Is the CCSD density matrix that of any state? Nitroethylene (C₂H₃NO₂) with C1–H2 at 1.8 Å, (10e, 9o)

The model geometry is planar Cs, with these bond lengths in Å: C1–C2 1.32; C2–N 1.44; N–O1 1.21; N–O2 1.21; C1–H1 1.08; C1–H2 1.08; C2–H3 1.08. Angles: N–C2–C1 121°, O1–N–C2 116°, O2–N–C2 118°, H3–C2–C1 126°, H1–C1–C2 120°, H2–C1–C2 122°. Dihedrals: O1–N–C2–C1 180°, N–C2–C1–H1 0°. From there C1–H2 is set to 1.8 Å, the pieces moving rigidly. H is the Coulomb Hamiltonian of 10 electrons in the 9 natural orbitals of a ¹A′ CASSCF/6-31G solution, with 14 inner orbitals (14 a′) kept full. This finite model is defined by its integrals in double precision, and its lower bounds say nothing about the continuum.

Orbitals (Cs labels; main atomic weights):
1 (a″): π(N–O); N 2p 59%, O2 2p 20%
2 (a′): σ(N–O2); O2 2p 56%, N 2p 31%
3 (a″): π(C1–C2); C2 2p 50%, C1 2p 46%
4 (a″): nonbonding π; O1 2p 51%, O2 2p 48%
5 (a′): σ(C1–H2); H2 1s 47%, C1 2p 40%
6 (a″): π*(N–O); N 2p 30%, O1 2p 27%, O2 2p 25%
7 (a′): σ*(C1–H2); H2 1s 52%, C1 2p 34%
8 (a″): π*(C1–C2, C2–N); C2 2p 43%, C1 2p 40%
9 (a′): σ*(N–O2); O2 2p 37%, N 2p 27%, N 2s 18%

The determinant Φ with occupations |222220000⟩ lies at −281.2136 hartree. E is H's lowest singlet eigenvalue, in millihartree (mEh) from there, and −E will be called the correlation energy. Which positivity conditions do the CCSD moments break, and does that take the CCSD energy below E?

Energy bounds are rounded outwards (lower ones down, upper ones up), and the Hartree–Fock, MP2, CCSD and CCSD(T) energies towards E. The bounds' gaps, and the percentages that follow, come from the printed numbers.

⟨H⟩ is linear in the one- and two-electron density matrices (the moments), so its minimum under conditions that every state obeys is a lower bound, here certified in interval arithmetic. The minimizing moments are called the optimum. With annihilators a, occupations n = a†a and their total N, ⟨B†B⟩ ≥ 0 for any linear combination B of monomials aa (D), a†a† (Q) or a†a (G). For aaa (T1) or a†aa (T2), the three-electron terms cancel in ⟨B†B + BB†⟩ ≥ 0. The moments are spin-invariant, and obey the sum rules ⟨X(N − 10)⟩ = ⟨XS_z⟩ = 0 for X = 1 or a†a.

Full CI (2,676 ¹A′ functions) gives a state Ψ with the leading weights |222220000⟩ 0.808, |222200200⟩ 0.058, |222022000⟩ 0.044, |220220020⟩ 0.021, |220221010⟩ 0.012, |222021010⟩ 0.0068. Ψ proves E ≤ −191.613 and is numerically exact, so a lower bound's gap to that is its own slack. MP2, CCSD (iterated from the CISD amplitudes) and CCSD(T) are floating-point values for the same H, on the restricted Hartree–Fock solution that Φ relaxes to. Its HOMO–LUMO gap is 0.53 hartree. In mEh from Φ, it lies at −5.227, MP2 at −131.788, CCSD at −187.626 and CCSD(T) at −190.921.

The CCSD moments are symmetrized matrix elements between its left (Λ) and right states. They obey the sum rules and give its energy, but since the two states differ, squares need not be positive. Like the optima, they are uncertified. In this selection, n with no arrow counts both spins, and S is an orbital's spin.
rounded mean of | Ψ | CCSD | DQG+T1+T2 | DQG
n₁ | 1.980 | 1.981 | 1.979 | 1.971
n₂ | 1.972 | 1.974 | 1.971 | 1.967
n₃ | 1.903 | 1.905 | 1.902 | 1.893
n₄ | 1.874 | 1.889 | 1.873 | 1.865
n₅ | 1.858 | 1.857 | 1.858 | 1.853
n₆ | 0.157 | 0.141 | 0.158 | 0.169
n₇ | 0.142 | 0.143 | 0.142 | 0.156
n₈ | 0.087 | 0.084 | 0.087 | 0.094
n₉ | 0.029 | 0.027 | 0.029 | 0.032
a†₇↑a†₇↓a₅↓a₅↑ | −0.248 | −0.249 | −0.248 | −0.254
a†₆↑a†₆↓a₄↓a₄↑ | −0.213 | −0.202 | −0.214 | −0.217
a†₈↑a†₈↓a₃↓a₃↑ | −0.156 | −0.154 | −0.157 | −0.177
S₆·S₈ | −0.018 | −0.018 | −0.018 | −0.016
S₂·S₉ | −0.010 | −0.009 | −0.010 | −0.011

An eigenvalue is the least value of a condition's mean square over B with coefficients of norm 1. For the CCSD moments:
condition | eigenvalue | its operator B
D | −0.00047 | 0.65 a₈↓a₇↑ − 0.65 a₈↑a₇↓ − 0.27 a₇↓a₆↑ + 0.27 a₇↑a₆↓ + …
Q | −0.00053 | 0.70 a†₃↑a†₅↓ − 0.70 a†₃↓a†₅↑ + …
G | −0.0010 | 0.47 a†₅↑a₇↑ + 0.47 a†₅↓a₇↓ − 0.37 a†₃↑a₈↑ − 0.37 a†₃↓a₈↓ + 0.28 a†₃↑a₆↑ + …
T1 | −0.00018 | 0.56 a₈↓a₆↑a₁↑ − 0.46 a₈↑a₆↓a₁↑ + 0.42 a₈↓a₈↑a₁↑ − 0.27 a₈↑a₆↓a₄↑ + 0.23 a₈↓a₆↑a₄↑ + …
T2 | −0.0024 | 0.53 n₇↑a₅↑ + 0.52 n₇↓a₅↑ − 0.40 n₅↓a₅↑ − 0.38 a†₅↓a₇↓a₇↑ + 0.14 a†₈↓a₇↓a₃↑ + …

CCSD violates D, for example on orbitals 5 [σ(C1–H2)] and 7 [σ*(C1–H2)]. Take B₁ = a₅↓a₅↑ and B₂ = a₇↓a₇↑.
rounded mean of | Ψ | CCSD
B₁†B₁ = n₅↑n₅↓ | 0.92499 | 0.92427
B₂†B₂ = n₇↑n₇↓ | 0.06679 | 0.06698
B₁†B₂ = a†₅↑a†₅↓a₇↓a₇↑ | −0.24840 | −0.24917
In the last column the cross term's size exceeds the Cauchy–Schwarz limit √(0.92427×0.06698) = 0.24881. For B = 3B₁ + 11B₂, ⟨B†B⟩ = 9×0.92427 + 121×0.06698 − 66×0.24917 = −0.02221, against 0.01210 in Ψ.

CCSD violates G, for example on orbitals 3 [π(C1–C2)], 5 [σ(C1–H2)], 6 [π*(N–O)], 7 [σ*(C1–H2)] and 8 [π*(C1–C2, C2–N)]. Take B₁ = a†₈↓a₅↓, B₂ = a†₆↓a₅↓ and B₃ = a†₃↑a₇↑.
rounded mean of | Ψ | CCSD
B₁†B₁ = n₅↓(1−n₈↓) = n₅↓ − n₅↓n₈↓ | 0.89019 | 0.88833
B₂†B₂ = n₅↓(1−n₆↓) = n₅↓ − n₅↓n₆↓ | 0.85695 | 0.85878
B₃†B₃ = (1−n₃↑)n₇↑ = n₇↑ − n₃↑n₇↑ | 0.00546 | 0.00237
B₁†B₂ = −n₅↓a†₆↓a₈↓ | −0.00092 | 0.00098
B₁†B₃ = a†₅↓a₈↓a†₃↑a₇↑ = a†₃↑a†₅↓a₈↓a₇↑ | −0.03764 | −0.03938
B₂†B₃ = a†₅↓a₆↓a†₃↑a₇↑ = −a†₃↑a†₅↓a₇↑a₆↓ | 0.02386 | 0.02532
For B = 2B₁ − B₂ + 40B₃, the last column gives ⟨B†B⟩ = 4×0.88833 + 0.85878 + 1600×0.00237 − 4×0.00098 − 160×0.03938 − 80×0.02532 = −0.12622, against 5.22619 in Ψ.

CCSD violates T1, for example on orbitals 1 [π(N–O)], 3 [π(C1–C2)], 4 [nonbonding π], 6 [π*(N–O)] and 8 [π*(C1–C2, C2–N)]. Take B₁ = a₄↑a₃↑a₁↑, B₂ = a₆↑a₄↑a₁↑, B₃ = a₈↑a₆↑a₁↑ and B₄ = a₈↑a₆↑a₄↑ (braces are anticommutators).
rounded mean of | Ψ | CCSD
{B₁†, B₁} = n₁↑n₃↑n₄↑ + (1−n₁↑)(1−n₃↑)(1−n₄↑) = 1 − n₁↑ − n₃↑ − n₄↑ + n₁↑n₃↑ + n₁↑n₄↑ + n₃↑n₄↑ | 0.881675 | 0.887426
{B₂†, B₂} = n₁↑n₄↑n₆↑ + (1−n₁↑)(1−n₄↑)(1−n₆↑) | 0.011863 | 0.012319
{B₃†, B₃} = n₁↑n₆↑n₈↑ + (1−n₁↑)(1−n₆↑)(1−n₈↑) | 0.003238 | 0.000391
{B₄†, B₄} = n₄↑n₆↑n₈↑ + (1−n₄↑)(1−n₆↑)(1−n₈↑) | 0.000834 | 0.000328
{B₁†, B₂} = −[n₁↑n₄↑ − (1−n₁↑)(1−n₄↑)]a†₃↑a₆↑ = (1 − n₁↑ − n₄↑)a†₃↑a₆↑ | −0.000589 | −0.002097
{B₁†, B₃} = [n₁↑ + (1−n₁↑)]a†₃↑a†₄↑a₈↑a₆↑ = a†₃↑a†₄↑a₈↑a₆↑ | 0.000567 | −0.000416
{B₁†, B₄} = [n₄↑ + (1−n₄↑)]a†₁↑a†₃↑a₈↑a₆↑ = a†₁↑a†₃↑a₈↑a₆↑ | 0.012679 | 0.011745
{B₂†, B₃} = −[n₁↑n₆↑ − (1−n₁↑)(1−n₆↑)]a†₄↑a₈↑ = (1 − n₁↑ − n₆↑)a†₄↑a₈↑ | −0.000122 | 0.000001
{B₂†, B₄} = [n₄↑n₆↑ − (1−n₄↑)(1−n₆↑)]a†₁↑a₈↑ = −(1 − n₄↑ − n₆↑)a†₁↑a₈↑ | 0.000027 | 0.000573
{B₃†, B₄} = [n₆↑n₈↑ − (1−n₆↑)(1−n₈↑)]a†₁↑a₄↑ = −(1 − n₆↑ − n₈↑)a†₁↑a₄↑ | −0.000195 | −0.000272
For B = B₁ + 3B₂ − 38B₃ − 59B₄, the last column gives ⟨B†B + BB†⟩ = 0.887426 + 9×0.012319 + 1444×0.000391 + 3481×0.000328 − 6×0.002097 + 76×0.000416 − 118×0.011745 − 228×0.000001 − 354×0.000573 − 4484×0.000272 = −0.084925, against 6.168398 in Ψ.

The lower bounds L are:
conditions | L | gap over −E | seconds
DQ | −1801.095 | 840% | 0.5
DQG | −203.607 | 6.3% | 0.6
DQG+T1 | −195.870 | 2.2% | 1.8
DQG+T1+T2 | −192.240 | 0.33% | 15
Each comes with an identity ⟨H⟩ − L = a sum of squares, which holds for any moments that obey the sum rules. Split by condition, the certificates found give, in mEh:
certificate | moments | D | Q | G | T1 | T2 | rounding | ⟨H⟩ − L
DQ | Ψ | 109.482 | 1499.999 | – | – | – | 0.001 | 1609.482
DQ | CCSD | 108.361 | 1505.108 | – | – | – | 0.000 | 1613.469
DQG | Ψ | 1.102 | 2.144 | 8.747 | – | – | 0.001 | 11.994
DQG | CCSD | 1.063 | 2.736 | 12.182 | – | – | 0.000 | 15.981
DQG+T1 | Ψ | 0.100 | 0.310 | 2.334 | 1.513 | – | 0.000 | 4.257
DQG+T1 | CCSD | 0.025 | 0.543 | 5.932 | 1.744 | – | 0.000 | 8.244
DQG+T1+T2 | Ψ | 0.004 | 0.015 | 0.356 | 0.001 | 0.251 | 0.000 | 0.627
DQG+T1+T2 | CCSD | −0.003 | 0.197 | 1.533 | 0.003 | 2.884 | 0.000 | 4.614

CCSD is at least 3.987 mEh above E (about 2.1% of −E), although no state has its moments. CCSD(T) is at least 0.692 mEh above E (about 0.36% of −E). MP2 is at least 59.825 mEh above E (about 31% of −E).